The magnetization curve of the spin-½ Heisenberg zigzag ladder with unequal legs

Each cell n ∈ ℤ has spins aₙ and bₙ of length ½ (ħ = 1), and

H = H₀ − h Sᶻ_total, with H₀ = Σₙ [−aₙ·bₙ − bₙ·aₙ₊₁ + aₙ·aₙ₊₁ + 0.75 bₙ·bₙ₊₁].

Bound M, the ground state's Sᶻ per cell, for h ≥ 0.

Bounds on energies, M and h are rounded outwards (lower ones down, upper ones up). Widths come from the printed bounds.

Let e(h) be the ground-state energy per cell. At h = 0.8, the translates of

K = −0.1 a₁·b₁ − 0.9 a₂·b₂ − 0.9 b₁·a₂ − 0.1 b₂·a₃ + 0.5 a₁·a₂ + 0.5 a₂·a₃ + 0.75 b₁·b₂ − 0.12 aᶻ₁ − 0.56 aᶻ₂ − 0.12 aᶻ₃ − 0.4 bᶻ₁ − 0.4 bᶻ₂

add up to H. The lowest sectors of K begin at −1.123 for total Sᶻ = −½ (10 states), −1.121 for ½ (10), −1.075 for 3/2 (5) and −0.8625 for 5/2 (1). So e(0.8) ≥ −1.123.

Below, L ≤ e comes in the same way from clusters of up to eleven spins, with optimized weights. These are separate certificates, which are not printed, and L(0.8) = −0.982 improves on the bound from K. A matrix-product state with ⟨H₀⟩ ≤ ε and magnetization m (both rounded safely) gives e ≤ U = ε − hm, rounded up. Reversing all spins shows that M ≥ 0 for h > 0. A ground state at h is a trial state at h′, so (h′ − h)M ≤ U(h) − L(h′), and the best h′ on each side gives the last column. A cluster certificate proves M = 1 for h > 1.041.

h | ε | m | U | L | proved M
0 | −0.8068 | 0 | −0.8068 | −0.846 | within ±0.19
0.1 | −0.8045 | 0.0463 | −0.8091 | −0.848 | 0 to 0.22
0.2 | −0.7977 | 0.0917 | −0.816 | −0.853 | 0 to 0.26
0.3 | −0.7863 | 0.1372 | −0.8274 | −0.864 | 0 to 0.30
0.4 | −0.7707 | 0.1819 | −0.8434 | −0.88 | 0 to 0.35
0.5 | −0.7491 | 0.2297 | −0.8639 | −0.898 | 0.03 to 0.40
0.6 | −0.72 | 0.2827 | −0.8896 | −0.919 | 0.09 to 0.46
0.7 | −0.6877 | 0.3333 | −0.921 | −0.947 | 0.14 to 0.52
0.8 | −0.6246 | 0.4176 | −0.9586 | −0.982 | 0.20 to 0.60
0.9 | −0.538 | 0.519 | −1.0051 | −1.025 | 0.29 to 0.73
1 | −0.3271 | 0.7386 | −1.0657 | −1.078 | 0.41 to 0.97
1.1 | −0.0625 | 1 | −1.1625 | −1.1625 | 1

The trial magnetization rises at every step of this grid until it saturates.

At h = 0.5, the rows 0.1 and 0.8 give (−0.848 + 0.8639)/0.4 ≤ M ≤ (−0.8639 + 0.982)/0.3. That interval depends on the cluster (a run of sites in the order a₁, b₁, a₂, …) as follows. The row a₁…a₃ beats the −1.123 of K on the same cluster, because K has simple weights in place of the optimal ones.

best of up to three clusters of each length, by the sum of both L | L(0.1) | L(0.8) | M(0.5) | width, as a part of saturation | time
a₁…b₂ | −1.313 | −1.313 | 0 to 1 | 100% | 0.03 s
a₁…a₃ | −1.064 | −1.116 | 0 to 0.85 | 85% | 0.06 s
a₁…b₃ | −0.911 | −1.078 | 0 to 0.72 | 72% | 0.07 s
a₁…a₄ | −0.899 | −1.03 | 0 to 0.56 | 56% | 0.1 s
a₁…b₄ | −0.897 | −1.006 | 0 to 0.48 | 48% | 0.5 s
a₁…a₅ | −0.868 | −0.995 | 0 to 0.44 | 44% | 0.8 s
a₁…b₅ | −0.852 | −0.988 | 0.02 to 0.42 | 40% | 3 s
first table (up to 11 spins) | −0.848 | −0.982 | 0.03 to 0.40 | 37% | 4 s

The rounded table can't prove an exactly flat plateau, but it limits how wide one can be. A state of magnetization M has ⟨H₀⟩ ≥ L + hM for every row of the first table. To be a ground state it must lie at or below every trial energy, which is possible only between the fields listed here for chosen values of M.

M | ⟨H₀⟩ ≥ | lowest h | highest h
0 | −0.846 | 0 | (−0.7707 + 0.846)/0.1819 ≤ 0.42
1/2 | −0.575 | (−0.575 + 0.6877)/(0.5 − 0.3333) ≥ 0.67 | (−0.0625 + 0.575)/(1 − 0.5) ≤ 1.03